Dicke model of 5 qubits

N = 5 qubits with Pauli matrices X, Y, Z couple to an untruncated mode through q = a + a† and y = ΣXᵢ/√N. In units of a's quantum,
H = a†a + 2ΣZᵢ + 0.5qy.
Enclose the ground energy E over all spin sectors, and ⟨q²⟩.

Bounds and percentage ranges are rounded outwards (lower ends down, upper ends up). Gaps and percentage errors come from the printed numbers.

With |A|² = A†A, a†a = |a − a†|²/4 + q²/4 − 1/2, so the commuting coordinates x = (q, y) have the potential xᵀKx/4, with K = [1, 1; 1, 0]. The qubits' splitting is Δ = 4. If their total spin were an oscillator (Holstein–Primakoff), the squared frequencies would be the eigenvalues of diag(1, 4)(K + diag(0, 4)), so z² − 17z + 12 = 0 and z ≈ 0.738, 16.3. The unrounded roots estimate E as (Σ√z − 5)/2 − 10 ≈ −10.05418. A product state with ⟨X⟩ = 0, and each mode in its best Gaussian state, gives E ≤ −10.00000. Ritz's method on 486 permutation-symmetric states about it gives E ≤ −10.05372, a gain of C ≈ 0.0537.

From below, subtract |A|²/4 for one operator A on each mode and each qubit, as if the ground state were a Gaussian in x.
For a: A = (a − a†) + 0.913q + 0.205y. Its commutator leaves (0.913 − 1)/2 = −0.0435.
For a qubit: A = −icY + 2.007(X − y/√5) + (0.407q + 1.996y)/√5. Its own X has the weight 2.007 + (1.996 − 2.007)/5 = 2.0048, so c = 4/2.0048 ≈ 1.995211 makes the commutator supply 2Z. In the sum over the group, Σ(X − y/√N)² = N − y² and its cross terms cancel, so the group costs 5(c² + 2.007²)/4 ≤ 10.01115.
Let W's rows be the linear forms in x that end each A. What is left of K is
K + diag(0, 2.007²) − WᵀW = [0.000782, 0.000463; 0.000463, 0.002008].
That is positive semidefinite, with the nonzero pivots 7.8e-4, 0.0017, so E ≥ −0.0435 − 10.01115 = −10.05465.

With more digits, and with parts of W left out:
restriction | lower bound | gap/C | time
no x in the mode's A (adiabatic) | −10.501 | 8.3 | 9 ms
W diagonal | −10.609 | 10 | 8 ms
no q in the qubits' A | −10.264 | 3.9 | 8 ms
no y in the mode's A | −10.067 | 0.25 | 8 ms
no restriction | −10.05396 | 0.0045 | 8 ms
The oscillator estimate is too low by 0.40% to 0.86% of C.

Re-optimized squares give H + 0.01q² ≥ −10.04263 and H − 0.01q² ≥ −10.06559. Subtracting E ≤ −10.05372 and dividing shows 1.109 ≤ ⟨q²⟩ ≤ 1.187 in the ground state, where a's vacuum has 1.

With one thing changed, and C taken afresh in each row:
change | product state's energy (⟨X⟩ = 0) | oscillator estimate | E | gap/C
mode–qubit couplings × 0.25 | −10.0000000 | −10.0031393 | [−10.0031390, −10.0031379] | 3.5e-4
× 0.5 | −10.000000 | −10.012734 | [−10.012724, −10.012712] | 9.4e-4
× 0.75 | −10.000000 | −10.029363 | [−10.029302, −10.029240] | 0.0021
× 1.5 | −10.0000 | −10.1393 | [−10.1374, −10.1353] | 0.016
× 2 | −10.000 | −10.438 | [−10.337, −10.309] | 0.091
each N × 4 | −40.000000 | −40.054177 | [−40.054123, −40.054062] | 0.0011
each N × 20 | −200.000000 | −200.054177 | [−200.054168, −200.054153] | 2.8e-4